Band bottom of a rectangular array of quantum dots with plane group p2mg

A particle in the infinite continuum has H = −∇²/(4π²) + V. The cell is spanned by perpendicular vectors of lengths 1 and 1.5. With centres in fractional coordinates, V = −5 in discs of radius 0.21 centred at (1/4, 0.8) and (3/4, 0.2); V = −10 in discs of radius 0.14 centred at (1/4, 1/4) and (3/4, 3/4); and V = 0 elsewhere. Bound its least energy E₀.

Bounds are rounded outwards (lower ones down, upper ones up), and each term in a sum's upper bound is rounded up. Percentage widths come from the printed numbers.

The discs fill f = 2×π×0.21²/1.5 ≈ 0.184726 and 2×π×0.14²/1.5 ≈ 0.08210 of the cell. So ⟨V⟩ ≈ −1.7446, its variance is σ² ≈ 9.784, and −10 ≤ E₀ ≤ −1.74. Wave vectors are listed in the reciprocal basis, so exp(2πi G·r) is periodic for integers G = (h, j), and |G|² = h² + (4/9)j². The ground state is periodic, and every wave but the constant has kinetic energy t = |G|² ≥ 4/9. Temple's bound fails, since 4/9 − 10 doesn't exceed ⟨V⟩. Capping all those t at 4/9 lowers H to 4/9 + V minus 4/9 times the projector on the constant. So E is a lower bound if 4/9 + V − E is positive, with harmonic mean at least 4/9. At E = −9.6 that mean is 1/(0.184726/(4/9 + 4.6) + 0.0821/(4/9 − 0.4) + 0.733174/(4/9 + 9.6)) ≈ 0.511.

The Fourier coefficients are V(G) = Σ V f F S, where F = 2J₁(x)/x at x = 2π|G| × radius, and S is the mean of exp(−2πi G·r) over the centres. Let w sum |V(G)|² over a set of equivalent G, so that by Parseval the w total σ². Among the first shells, it vanishes for (1, 0). Off the constant, H ≥ t − 10, so by the Schur complement any E below −86/9 with Σ w/(t − 10 − E) ≤ ⟨V⟩ − E is a lower bound. Try E = −9.59, with F and w calculated from unrounded values:

G | count | t | x | F | S | w | w/(t − 0.41) ≤
(0, 1) | 2 | 4/9 | 0.88, 0.59 | 0.906, 0.958 | 0.309, 0 | 0.13384 | 3.886
(1, 1) | 4 | 13/9 | 1.59, 1.06 | 0.717, 0.867 | 0.951, −1 | 0.0267 | 0.026
(0, 2) | 2 | 16/9 | 1.76, 1.17 | 0.660, 0.838 | −0.809, −1 | 2.7886 | 2.039
(1, 2) | 4 | 25/9 | 2.20, 1.47 | 0.506, 0.754 | 0.588, 0 | 0.302 | 0.128
(2, 0) | 2 | 4 | 2.64, 1.76 | 0.348, 0.660 | −1, −1 | 1.492 | 0.416
(0, 3) | 2 | 4 | 2.64, 1.76 | 0.348, 0.660 | −0.809, 0 | 0.136 | 0.038
(2, 1) | 4 | 40/9 | 2.78, 1.85 | 0.299, 0.627 | −0.309, 0 | 0.0291 | 0.008

The remaining 4.876, or 50% of σ², has t ≥ 5 and adds at most 1.063. The total, 7.604, is under ⟨V⟩ − E ≥ 7.845, so E₀ ≥ −9.59, which beats −9.6.

Now keep all waves below t = Λ, and write [g] for a function's matrix in them. Schur's bound subtracts ([V²] − [V]²)/(Λ − 10 − E) from [V]. Capping the kinetic energy at Λ replaces [V] by [1/(Λ + V − E)]⁻¹ − Λ + E, since a positive g is at least [1/g]⁻¹. Either way, E is a lower bound if t plus that matrix has no eigenvalue below E.

waves | Λ | Ritz (upper) | Schur | capped | width/(⟨V⟩ − E₀) | time
1 | 4/9 | −1.74 | −10.66 | −9.60 | 179% | 4 ms
9 | 16/9 | −2.97 | −10.72 | −8.56 | 128% | 6 ms
27 | 52/9 | −4.84 | −9.08 | −6.99 | 49% | 8 ms
65 | 136/9 | −6.01 | −6.60 | −6.34 | 7.5% | 14 ms
199 | 388/9 | −6.105 | −6.189 | −6.175 | 1.6% | 71 ms
599 | 128 | −6.126 | −6.141 | −6.140 | 0.32% | 0.7 s

So −6.140 ≤ E₀ ≤ −6.126. The table's percentages take ⟨V⟩ − E₀ as 4.3814. From 65 waves on, the width falls about as Λ^−1.5. The Ritz state has kinetic energy 2.6, and 0.053% and 88% of its weight in the two sets of discs, which fill 18% and 8.2%.

Second-order perturbation theory has Σw/t ≈ 0.301 + 0.018 + 1.569 + 0.109 + 0.373 + 0.034 + 0.007, plus at most 0.976. Its energy, in [−5.14, −4.15], is provably too high.

At other strengths:

V scaled by | ⟨V⟩ | capped, one wave | E₀ from 199 waves
−1 | 1.74 | 0.11 | [0.499, 0.505]
0.25 | −0.44 | −2.11 | [−0.670, −0.665]
1 | −1.74 | −9.60 | [−6.175, −6.105]
4 | −6.98 | −39.60 | [−34.90, −34.49]